Certified bond orders and charges of benzothiophene in the Pariser–Parr–Pople model

The molecule is C₈H₆S, with the SMILES c1ccc2sccc2c1. Its nine heavy atoms, numbered in that order, have one π orbital each, and the 10 bonds are 1–2–…–9, 1–9 and 4–8. The Hamiltonian is H = −t Σ hᵢⱼ + Σ εᵢnᵢ + U Σ nᵢ↑nᵢ↓ + Σ Vᵢⱼ(nᵢ − zᵢ)(nⱼ − zⱼ), where hᵢⱼ = Σσ (c†ᵢσ cⱼσ + h.c.) hops along a bond. Here t = 2.4 eV and U = 11.13 eV. The site energy εᵢ is −8 eV on sulfur 5, and 0 elsewhere. The core charge zᵢ is 2 on atom 5, and 1 elsewhere. The geometry is idealized as flat, with bonds of 1.4 Å and regular rings. The last sum has each pair of atoms once. At r Å apart, Vᵢⱼ is the Mataga–Nishimoto form U/(1 + Ur/14.4) rounded to 0.01 eV, which at the shortest distances gives 5.35 eV at 1.40 Å, 4.05 eV at 2.265 Å and 3.87 eV at 2.425 Å.

Consider the lowest state of this finite lattice model with 10 π electrons and total spin S = Sᶻ = 0, or the equal mixture if there are several. We bound its expectation values of 12 local operators X, such as h₆₇, n₅, n₉↑n₉↓ and S₁·S₉. A bond's order is ⟨hᵢⱼ⟩/2.

Bounds are rounded outwards (lower ones down, upper ones up, after a tiny safety margin that can shift even round values). Ratios and percentages come from the printed numbers.

The Hückel levels are −9.406, −4.821, −3.292, −2.198, −1.511, 1.952, 2.624, 3.493 and 5.160 eV, so 10 free electrons close a shell below a gap of 3.463 eV. Atom by atom, the frontier orbitals are (0.03, 0.39, 0.21, −0.26, −0.11, 0.55, 0.46, −0.26, −0.37) at −1.511 eV and (0.06, 0.40, −0.38, −0.09, 0.15, −0.54, 0.29, 0.30, −0.45) at 1.952 eV. A Lanczos vector of spin 0 over 15,876 determinants shows that the lowest singlet has ⟨H⟩ ≤ −23.2819 eV, against −21.3175 eV for the best determinant found, a correlation energy of 1.9644 eV. So that singlet's ⟨X⟩ lies between the least and greatest values over all moments that obey its ceiling on ⟨H⟩, make ⟨A†B⟩ a positive semidefinite matrix, and have ⟨A†Z⟩ = 0 for Z = Σnᵢ − 10 and the total Sᶻ and S⁺. They are also invariant under spin rotations. A and B run over 1, cᵢσ, nᵢ, nᵢ↑nᵢ↓, cᵢ↑cᵢ↓ and the spins Sᵢ and the families below, together with adjoints, spin-rotated images and i ↔ j.

level | added | moments | ⟨H⟩ ≥ | room under the ceiling | room/correlation energy | seconds for all X
1 | nᵢ↓cᵢ↑ on the 9 atoms | 378 | −26.0774 | 2.7955 | 142% | 3.6
2 | c†ᵢσ cⱼσ′ and cᵢσ cⱼσ′ on the 10 bonds | 889 | −24.6240 | 1.3421 | 68% | 27
3 | Sᶻᵢcⱼ↑ + S⁻ᵢcⱼ↓ on the 10 bonds; nᵢcⱼ↑ on the 10 bonds | 1974 | −23.8871 | 0.6052 | 31% | 200
4 | stationarity conditions, ⟨[H, A†B]⟩ = 0, true of any eigenstate, for A and B of the form cᵢ↑ or nᵢ↓cᵢ↑ | 2108 | −23.8863 | 0.6044 | 31% | 230

Each end of each interval on ⟨X⟩ has its own verified certificate.

X | free electrons | level 1 | level 2 | level 3 | level 4 | trial state
h₁₂ | 1.278 | [−0.32, 1.97] | [0.22, 1.82] | [0.492, 1.633] | [0.493, 1.632] | 1.086
h₁₉ | 1.395 | [−0.23, 1.99] | [0.34, 1.88] | [0.693, 1.748] | [0.694, 1.747] | 1.350
h₂₃ | 1.367 | [−0.24, 1.99] | [0.35, 1.87] | [0.691, 1.743] | [0.691, 1.742] | 1.348
h₄₅ | 0.573 | [−0.37, 1.83] | [0.16, 1.60] | [0.457, 1.413] | [0.512, 1.355] | 0.973
h₆₇ | 1.703 | [−0.20, 1.99] | [0.43, 1.87] | [0.797, 1.750] | [0.804, 1.720] | 1.389
h₆₇ − h₄₅ | 1.130 | [−1.35, 1.92] | [−0.74, 1.34] | [−0.338, 1.042] | [−0.303, 0.969] | 0.416
n₅ | 1.866 | [0.75, 1.99] | [0.97, 1.91] | [1.146, 1.798] | [1.279, 1.686] | 1.518
n₉ | 1.015 | [0.33, 1.71] | [0.56, 1.50] | [0.707, 1.330] | [0.865, 1.182] | 1.006
n₅↑n₅↓ | 0.871 | [0.00, 0.99] | [0.09, 0.91] | [0.229, 0.804] | [0.302, 0.719] | 0.550
n₉↑n₉↓ | 0.257 | [−0.01, 0.74] | [0.00, 0.54] | [0.023, 0.390] | [0.053, 0.318] | 0.164
S₁·S₉ | −0.183 | [−0.73, 0.73] | [−0.63, 0.13] | [−0.539, −0.041] | [−0.538, −0.041] | −0.320
S₄·S₅ | −0.031 | [−0.68, 0.68] | [−0.48, 0.14] | [−0.335, 0.036] | [−0.323, 0.033] | −0.115

No level proves that bond 6–7 has a higher order than 4–5, that the interaction lowers ⟨n₉↑n₉↓⟩ or that the interaction lowers ⟨S₁·S₉⟩, as in the trial state. Subtracting level 4's intervals of h₆₇ and h₄₅ would give [−0.551, 1.208], 1.38 times as wide as bounding the difference itself. Stationarity narrows the intervals by 0.1% for h₂₃ up to 49% for n₉.

A worse trial state raises the ceiling. At level 3 the interval for h₄₅ then grows like this:

ceiling raised by | room | interval | width/√room
0 | 0.6052 | [0.457, 1.413] | 1.2
0.6 | 1.2052 | [0.198, 1.568] | 1.2
2 | 2.6052 | [−0.270, 1.785] | 1.3
9 | 9.6052 | [−1.542, 2.001] | 1.1

From the first row to the third, the width goes as the room to the power 0.52, near the ½ expected if the least energy at fixed ⟨X⟩ is quadratic in ⟨X⟩.